Young-diagram inequalities for the SU(4) ladder with second-neighbour leg bonds

For each n ∈ ℤ, the sites aₙ and bₙ have four states (colours), P swaps two sites, and

H = Σₙ [4 [P(aₙ, aₙ₊₁) + P(bₙ, bₙ₊₁)] + 2 P(aₙ, bₙ) + 3 [P(aₙ, aₙ₊₂) + P(bₙ, bₙ₊₂)]].

Bound the ground-state energy per cell, e, in exact rationals.

Bounds are rounded outwards (lower ones down, upper ones up). The gap and percentages come from the printed bounds.

Averaged over n, let x = ⟨P(aₙ, aₙ₊₁) + P(bₙ, bₙ₊₁)⟩/2, y = ⟨P(aₙ, bₙ)⟩ and z = ⟨P(aₙ, aₙ₊₂) + P(bₙ, bₙ₊₂)⟩/2, so that e = 8x + 2y + 6z. A block here is two groups of sites, with one coupling inside each and one between them. The sum P(A) of all swaps in a group equals Σ(column − row) over the boxes of its Young diagram, which has at most four rows and is written by row lengths. The swaps across are P(A; B) = P(A ∪ B) − P(A) − P(B), and α⊗β → γ gives the diagrams of A, B and A ∪ B. A block's lowest level, averaged over its images under the lattice's symmetries, is a linear inequality on the means, and a linear program combines these.

Single bonds give x ≥ −1, y ≥ −1 and z ≥ −1, so e ≥ −8 − 2 − 6 = −16. Such blocks of three or four gain nothing in x, y and z alone.

Blocks of five sites:
- P(a₁, b₂, a₃, a₄; a₂) is least for [211]⊗[1] → [2111], at −5 + 2 = −3, so 2x + y + z ≥ −3 (the last optimum had −4).
- P(a₁, a₂, a₄, a₅; a₃) is least for [211]⊗[1] → [2111], at −5 + 2 = −3, so x + z ≥ −3/2 (was −2).
Then e = 2(2x + y + z) + 4(x + z) ≥ −6 − 6 = −12. An optimal point is x = −3/4, y = −3/4, z = −3/4.

Blocks of up to six sites:
- P(a₁, a₂, b₃, a₄, a₅; a₃) is least for [221]⊗[1] → [2211], at −5 + 2 = −3, tied with [311]⊗[1] → [3111], so 2x + y + 2z ≥ −3 (was −15/4).
- 2P(a₁, a₃; a₂) − P(a₁, a₃) is least for [11]⊗[1] → [111], at 2(−3 + 1) − (−1) = −3, tied with [2]⊗[1] → [21], so 4x − z ≥ −3.
Then e = 2(2x + y + 2z) + (12/5)(x + z) + (2/5)(4x − z) ≥ −6 − 18/5 − 6/5 = −54/5 = −10.8. An optimal point is x = −9/10, y = 0, z = −3/5.

All two-group blocks of up to six among nine consecutive sites (ordered a₁, b₁, a₂, …), with 9 unknowns, stay at −54/5.

From above, take products of antisymmetrized blocks. A swap is −1 inside one, and between blocks its mean is the chance of equal colours. Periods of 1, 2, 3 and 4 cells were searched.
- Single sites, repeated every three cells: give colour 1 to a₁, b₂, colour 2 to b₁, a₂, colour 3 to a₃ and colour 4 to b₃. Then x = 0, y = 0 and z = 0, so e ≤ 0.
- Pairs, repeated every four cells: antisymmetrize a₁a₂ in colours {1, 2}, b₁b₂ in colours {3, 4}, a₃a₄ in colours {3, 4} and b₃b₄ in colours {1, 2}. Then x = (−4×1 + 4×0)/8 = −1/2, y = 0 and z = 0, so e ≤ −4.
- Up to four sites, repeated every four cells: antisymmetrize a₁a₂a₃a₄ in a singlet and b₁b₂b₃b₄ in a singlet. Then x = (−6×1 + 2×1/4)/8 = −11/16, y = 1/4 and z = (−4×1 + 4×1/4)/8 = −3/8, so e ≤ −29/4 = −7.25.

Numerically, weighted clusters of 8 sites certify e ≥ −13.637 (2 s), and a matrix-product state of bond dimension 32 certifies e ≤ −7.645 (14 s). The gap between the rational bounds −54/5 and −29/4 is 3.55, about 30% of the best upper bound's depth below the infinite-temperature energy of 4.

The matrix-product state has x = −0.757, y = 0.029 and z = −0.274 (uncertified).

With coupling J on the z bonds, e = 8x + 2y + 2Jz. The inequalities above give:

J | optimal x, y, z | e ≥
0 to 3/2 | −4/5, −1, −1/5 | −42/5 − (2/5)J
3/2 to 4 | −9/10, 0, −3/5 | −36/5 − (6/5)J
4 to 16 | −1/2, 0, −1 | −4 − 2J